Exactly solvable pieces for the spin-2 Heisenberg model on a six-coordinated tetragonal net, J = (3/4, 1)

Spins 2 sit on an infinite six-coordinated tetragonal net. Its 3D cell has eight sites (A1 to A8), and A7(0,−1,−1) is A7 shifted by (0,−1,−1) cells. Each cell's 24 bonds form two symmetry classes:
class 1, J₁ = 3/4: A1–A5, A1–A7(0,−1,−1), A2–A3, A2–A8(−1,0,1), A3–A6(−1,0,2), A4–A5(0,1,0), A4–A7, A6–A8 (making chains)
class 2, J₂ = 1: A1–A2, A1–A2(0,0,−1), A1–A6, A1–A6(0,0,1), A2–A4, A2–A4(0,0,1), A3–A5, A3–A5(0,0,1), A3–A7(−1,−1,0), A3–A7(−1,−1,1), A4–A6, A4–A6(0,0,1), A5–A8(−1,−1,0), A5–A8(−1,−1,1), A7–A8, A7–A8(0,0,1) (making one-dimensional strands)
H = Σ J Sᵢ·Sⱼ counts each bond once, with ħ = 1. Bound the ground-state energy per site, e.

Decimal bounds are rounded outwards (lower ones down, upper ones up). Gaps and percentages come from the printed numbers.

Let cₖ be the mean of ⟨S·S⟩ over class k. The classes have 1 and 2 bonds per site, so e = (3/4)c₁ + 2c₂. An operator inequality on a small piece, averaged over its symmetry copies, constrains c₁ and c₂ in any state. Minimizing e under such constraints gives a lower bound. A piece's sites are numbered as listed, and a sum of spins shares its letter with its quantum number.

Single bonds allow −6 ≤ c₁, c₂ ≤ 4, so e ≥ −33/2, with the optimum c = (−6, −6).

Stars.
(a) On the four-arm star {A1, A2, A6, A2(0,0,−1), A6(0,0,1)}, K = S₂+S₃+S₄+S₅ and T = S₁+K give S₁·K = (1/2)T(T+1) − (1/2)K(K+1) − 3, with minimum −18 at (K, T) = (8, 6) (next −16 at (7, 5), then −14 at (6, 4)). Its four bonds of class 2 give 4c₂ ≥ −18, which the last optimum's −24 violates.
(b) On the six-arm star {A1, A2, A5, A6, A2(0,0,−1), A6(0,0,1), A7(0,−1,−1)}, K = S₂+…+S₇ and T = S₁+K give S₁·K = (1/2)T(T+1) − (1/2)K(K+1) − 3, with minimum −26 at (K, T) = (12, 10) (next −24 at (11, 9), then −22 at (10, 8)). Its bonds 1–3, 1–7 (class 1) and 1–2, 1–4, 1–5, 1–6 (class 2) give 2c₁ + 4c₂ ≥ −26, which the last optimum's −36 violates.
By (a) and (b), e = (1/8)(4c₂) + (3/8)(2c₁ + 4c₂) ≥ −9/4 − 39/4 = −12, now at c = (−4, −9/2).

Complete multipartite pieces.
(c) On the square {A1, A3, A2, A5} (opposite corners first), K = S₁+S₂, L = S₃+S₄ and T = K+L give K·L = (1/2)T(T+1) − (1/2)L(L+1) − (1/2)K(K+1), with minimum −20 at (K, L, T) = (4, 4, 0) (next −19 at (4, 4, 1)). Its bonds 1–4, 2–3 (class 1) and 1–3, 2–4 (class 2) give 2c₁ + 2c₂ ≥ −20, which the last optimum's −17 satisfies.
They gain nothing, as c = (−4, −9/2) still satisfies both inequalities kept for these pieces. The other is 8c₂ ≥ −36, from equal weights on the complete bipartite graph of 2 + 4 sites {A1, A4, A2, A6, A2(0,0,−1), A6(0,0,1)}.

Trial states give upper bounds.
Put A2, A5, A6 and A7 down and A1, A3, A4 and A8 up in every cell. Then 8 of 8 and 16 of 16 bonds are antiparallel, so c = (−4, −4) and e ≤ −11.
On each antiparallel bond, with i up and j down, now apply exp(−2iθ SˣᵢSʸⱼ), and write s = sin θ, u = cos θ. These gates commute, and a partner of spin S shortens a site's mean spin by u^(2S). Summing 2S over a site's partners gives m = 24. With g = uᵐ⁻¹, a gated bond's ⟨S·S⟩ is multiplied by gᵢgⱼ + s(gᵢ + gⱼ):
  c₁ = −4u⁴⁶ − 8su²³
  c₂ = −4u⁴⁶ − 8su²³
At s = 0.04, c ≈ (−4.1695, −4.1695) and e ≤ −11.4661.

Each row keeps the pieces above it, except in the last column. Gaps run from the exact fractions above to the −11.4661 of the gated state, relative to its magnitude.
pieces added | inequalities kept for these pieces (the strongest for each left side) | e ≥ | gap | e ≥ from these and single bonds
single bonds | 4 | −16.5000 | 44% | −16.5000
stars | 6 | −12.0000 | 4.7% | −12.0000
complete multipartite pieces | 2 | −12.0000 | 4.7% | −13.1250
The last column also rests on:
  for complete multipartite pieces, e = (3/8)(2c₁ + 2c₂) + (5/32)(8c₂) ≥ −15/2 − 45/8 = −105/8
Of the inequalities kept in all rows together, four aren't printed above, as no bound in the table needs them.

So −12.0000 ≤ e ≤ −11.4661. The gated state leaves slack 1.3220 in (a) and 0.9830 in (b). Multiplied by 1/8 and 3/8, that is 31% and 69% of the gap of 0.5339. With e ≤ −11.4661, single bonds and the lettered inequalities force c₁ ≤ −3.288; −4.500 ≤ c₂ ≤ −3.483.

Varying J₁ alone also uses:
  2c₁ + 2c₂ ≥ −18, from equal weights on the four-arm star {A1, A2, A5, A6, A7(0,−1,−1)}
The bound is then a broken line:
J₁ | optimal c | e ≥
0 to 1 | (−4, −9/2) | −9 − 4J₁
1 to 2 | (−5, −4) | −8 − 5J₁